The transverse-field Ising model on a 10-site fragment of the honeycomb lattice, at Γ = 2

With Pauli matrices on 10 sites, H = C − Γ Σ Xᵢ and C = Σ J ZᵢZⱼ over 9 bonds:
J = 1 on 1–2, 2–5, 3–4, 3–6, 5–6, 5–8, 6–9, 7–8, 9–10
Bound the lowest energy E₀.

Bounds are rounded outwards (lower ones down, upper ones up), and the values g(b) are rounded down before they are summed. Errors come from the printed bounds.

C is least, −9, in 2 configurations, such as {1,3,5,7,9} down. So −9 − 10×2 = −29 ≤ E₀ ≤ −20, the energy with every X = 1. Give each site half of its bonds' energy, of size at most ½Σ|J|. Xᵢ anticommutes with that, so E₀ ≥ −4×√(2² + 0.5²) − 4×√(2² + 1²) − 2×√(2² + 1.5²) ≥ −22.191.

No off-diagonal element is positive, so E₀ ≥ min Hψ/ψ over configurations, for any ψ > 0 (Barta). Take ψ = r^(C/2) with r = 0.788. If flipping site i raises C by 2bᵢ, then Hψ/ψ = Σ g(bᵢ) with g(b) = −b/2 − 2×0.788ᵇ, which is at least −2.479 at b = 3, −2.242 at 2, −2.076 at 1, −2 at 0, −2.039 at −1, −2.221 at −2, −2.588 at −3. The worst configuration at each value of C:
C | configurations | down spins of the worst | Hψ/ψ
−9 | 2 | {1,3,5,7,9} | 2g(3) + 4g(2) + 4g(1) ≥ −22.23
−7 | 18 | {2,4,6,8} | 2g(3) + 3g(2) + 3g(1) + g(0) + g(−1) ≥ −21.951
−5 | 72 | {1,3,5,7} | g(3) + 3g(2) + 4g(1) + g(−1) + g(−2) ≥ −21.769
−3 | 168 | {1,3,5} | g(3) + 2g(2) + 3g(1) + g(0) + 2g(−1) + g(−2) ≥ −21.49
−1 | 252 | {1,5,7} | g(3) + 2g(2) + 2g(1) + 3g(−1) + 2g(−2) ≥ −21.674
1 | 252 | {2,8} | 2g(2) + 3g(1) + 2g(−1) + 2g(−2) + g(−3) ≥ −21.82
3 | 168 | {1,4,7} | 3g(1) + 3g(0) + g(−1) + g(−2) + 2g(−3) ≥ −21.664
5 | 72 | {1,4} | 2g(1) + 2g(0) + 2g(−1) + 2g(−2) + 2g(−3) ≥ −21.848
7 | 18 | {1} | g(1) + g(0) + 3g(−1) + 3g(−2) + 2g(−3) ≥ −22.032
9 | 2 | {} | 4g(−1) + 4g(−2) + 2g(−3) ≥ −22.216
So Barta's bound is E₀ ≥ −22.23.

The eigenvector certifies −21.14897 ≤ E₀ ≤ −21.14896. It has mean X ≈ 0.94, and weight ≈ 0.020 on the 2 minima of C. Optimized Barta and Rayleigh bounds, with sizes counted after symmetry, and errors from that upper end relative to the 1.14896 that it gains below −20:
  log ψ ∝ C (1 parameter): −22.224 (94%) and −21.126 (2.0%)
  a weight per bond (3 parameters): −22.099 (83%) and −21.127 (1.9%)
  + ZᵢZⱼ at distance 2 (6 parameters): −21.394 (21%) and −21.1471 (0.16%)
  + all ZᵢZⱼ (12 parameters): −21.230 (7.1%) and −21.14874 (0.019%)
  + any function of each bᵢ (13 parameters): −21.190 (3.6%) and −21.14888 (<0.01%)
Minimizing ⟨H⟩ subject only to ⟨O†O⟩ ≥ 0 needs no enumeration. It gives −21.197 (4.2%; 39 moments) with O spanned by 1 and single Paulis, −21.197 (4.2%; 59 moments) with bond ZZ too and −21.14974 (0.068%; 229 moments, 0.2 s) with all bond strings.

The two simple lower bounds at other fields, each retuned:
Γ | anticommutation ≥ | r | Barta ≥ | E₀ ≤
0.25 | −9.41 | 0.381 | −9.56 | −9.20
1 | −13.74 | 0.651 | −13.86 | −12.47
3 | −31.53 | 0.8496 | −31.54 | −30.75
10 | −100.48 | 0.9513 | −100.48 | −100.22